Masses 1 and 5 with charges 3 and 1 in a 3D trap, at coupling 0.2

In the 3D continuum (ħ = 1), with no exchange symmetry imposed,
H = p₁²/2 + p₂²/10 + 3r₁²/2 + r₂²/2 + 0.6/r₁₂.
Bound the lowest energy E.

Final and intermediate bounds are rounded outwards (lower ones down, upper ones up), with their coefficients rounded in the safe direction. Gaps come from the printed bounds.

1. No repulsion. Dropping the positive repulsion leaves independent oscillators, so E ≥ (3/2)(√3 + √5/5) ≥ 3.2688.

2. Tangents. By convexity in r², g/r ≥ 3g/(2d) − gr²/(2d³):
d = 1.3: 0.6/r₁₂ ≥ 0.69230 − 0.274r₁₂²/2
The potential is then at least 0.6923 + Σ Kᵢⱼrᵢ·rⱼ/2, with K = [2.726, 0.274; 0.274, 0.726].

3. A sum of squares. For symmetric B and the mass matrix M, Σ ‖(∇ⱼ + (Br)ⱼ)ψ‖²/(2mⱼ) ≥ 0 says that the kinetic energy plus r·BM⁻¹Br/2 is at least (3/2)Σ Bᵢᵢ/mᵢ. B = [1.64, 0.14; 0.14, 1.86] leaves
K − BM⁻¹B = [0.03248, −0.00768; −0.00768, 0.01448],
which is diagonally dominant, hence nonnegative. Dropping it, E ≥ 0.6923 + (3/2)(1.64 + 1.86/5) = 3.7103.

4. A Gaussian trial state. In exp(−r·Cr/20), ⟨pᵢ²⟩ = 0.15Cᵢᵢ, and each Cartesian component has the covariance 5C⁻¹. A component of rᵢⱼ has the variance σ² = 5(C⁻¹ᵢᵢ + C⁻¹ⱼⱼ − 2C⁻¹ᵢⱼ), and ⟨1/rᵢⱼ⟩ = √(2/π)/σ. Take C = [16, 2; 2, 18], whose leading minors are 16, 284, with C⁻¹ = [18, −2; −2, 16]/284.
Kinetic energy: 0.075(16 + 18/5) = 1.47
Trap: (15/2)(3·18 + 16)/284 ≤ 1.84860
Repulsion: √(113.6/π)·(0.6/√38) ≤ 0.58530
So E ≤ 1.47 + 1.84860 + 0.58530 = 3.9039.

Result: 3.7103 ≤ E ≤ 3.9039. The gap is 30.5% of the trial energy's rise above step 1, 0.6351.

Second case. With no exchange symmetry imposed,
H = p₁²/2 + p₂²/10 + 3r₁²/2 + r₂²/2 + 1.5/r₁₂.

1. No repulsion. Dropping the positive repulsion leaves independent oscillators, so E ≥ (3/2)(√3 + √5/5) ≥ 3.268.

2. Tangents. By convexity in r², g/r ≥ 3g/(2d) − gr²/(2d³):
d = 1.5: 1.5/r₁₂ ≥ 1.5 − 0.445r₁₂²/2
The potential is then at least 1.5 + Σ Kᵢⱼrᵢ·rⱼ/2, with K = [2.555, 0.445; 0.445, 0.555].

3. A sum of squares. B = [1.59, 0.23; 0.23, 1.57] leaves
K − BM⁻¹B = [0.01632, 0.00708; 0.00708, 0.00912],
which is diagonally dominant, hence nonnegative. Dropping it, E ≥ 1.5 + (3/2)(1.59 + 1.57/5) = 4.356.

4. A Gaussian trial state. Take C = [16, 3; 3, 14], whose leading minors are 16, 215, with C⁻¹ = [14, −3; −3, 16]/215.
Kinetic energy: 0.075(16 + 14/5) = 1.41
Trap: (15/2)(3·14 + 16)/215 ≤ 2.0233
Repulsion: √(86/π)·(1.5/√36) ≤ 1.3081
So E ≤ 1.41 + 2.0233 + 1.3081 ≤ 4.742.

Result: 4.356 ≤ E ≤ 4.742. The gap is 26.2% of the trial energy's rise above step 1, 1.474.

Third case. With no exchange symmetry imposed,
H = p₁²/2 + p₂²/10 + 3r₁²/2 + r₂²/2 + 3/r₁₂.

1. No repulsion. As in the last case.

2. Tangents. By convexity in r², g/r ≥ 3g/(2d) − gr²/(2d³):
d = 1.7: 3/r₁₂ ≥ 2.6470 − 0.611r₁₂²/2
The potential is then at least 2.647 + Σ Kᵢⱼrᵢ·rⱼ/2, with K = [2.389, 0.611; 0.611, 0.389].

3. A sum of squares. B = [1.53, 0.35; 0.35, 1.14] leaves
K − BM⁻¹B = [0.0236, −0.0043; −0.0043, 0.00658],
which is diagonally dominant, hence nonnegative. Dropping it, E ≥ 2.647 + (3/2)(1.53 + 1.14/5) = 5.284.

4. A Gaussian trial state. Take C = [15, 4; 4, 10], whose leading minors are 15, 134, with C⁻¹ = [10, −4; −4, 15]/134.
Kinetic energy: 0.075(15 + 10/5) = 1.275
Trap: (15/2)(3·10 + 15)/134 ≤ 2.5187
Repulsion: √(53.6/π)·(3/√33) ≤ 2.1572
So E ≤ 1.275 + 2.5187 + 2.1572 ≤ 5.951.

Result: 5.284 ≤ E ≤ 5.951. The gap is 24.9% of the trial energy's rise above step 1, 2.683.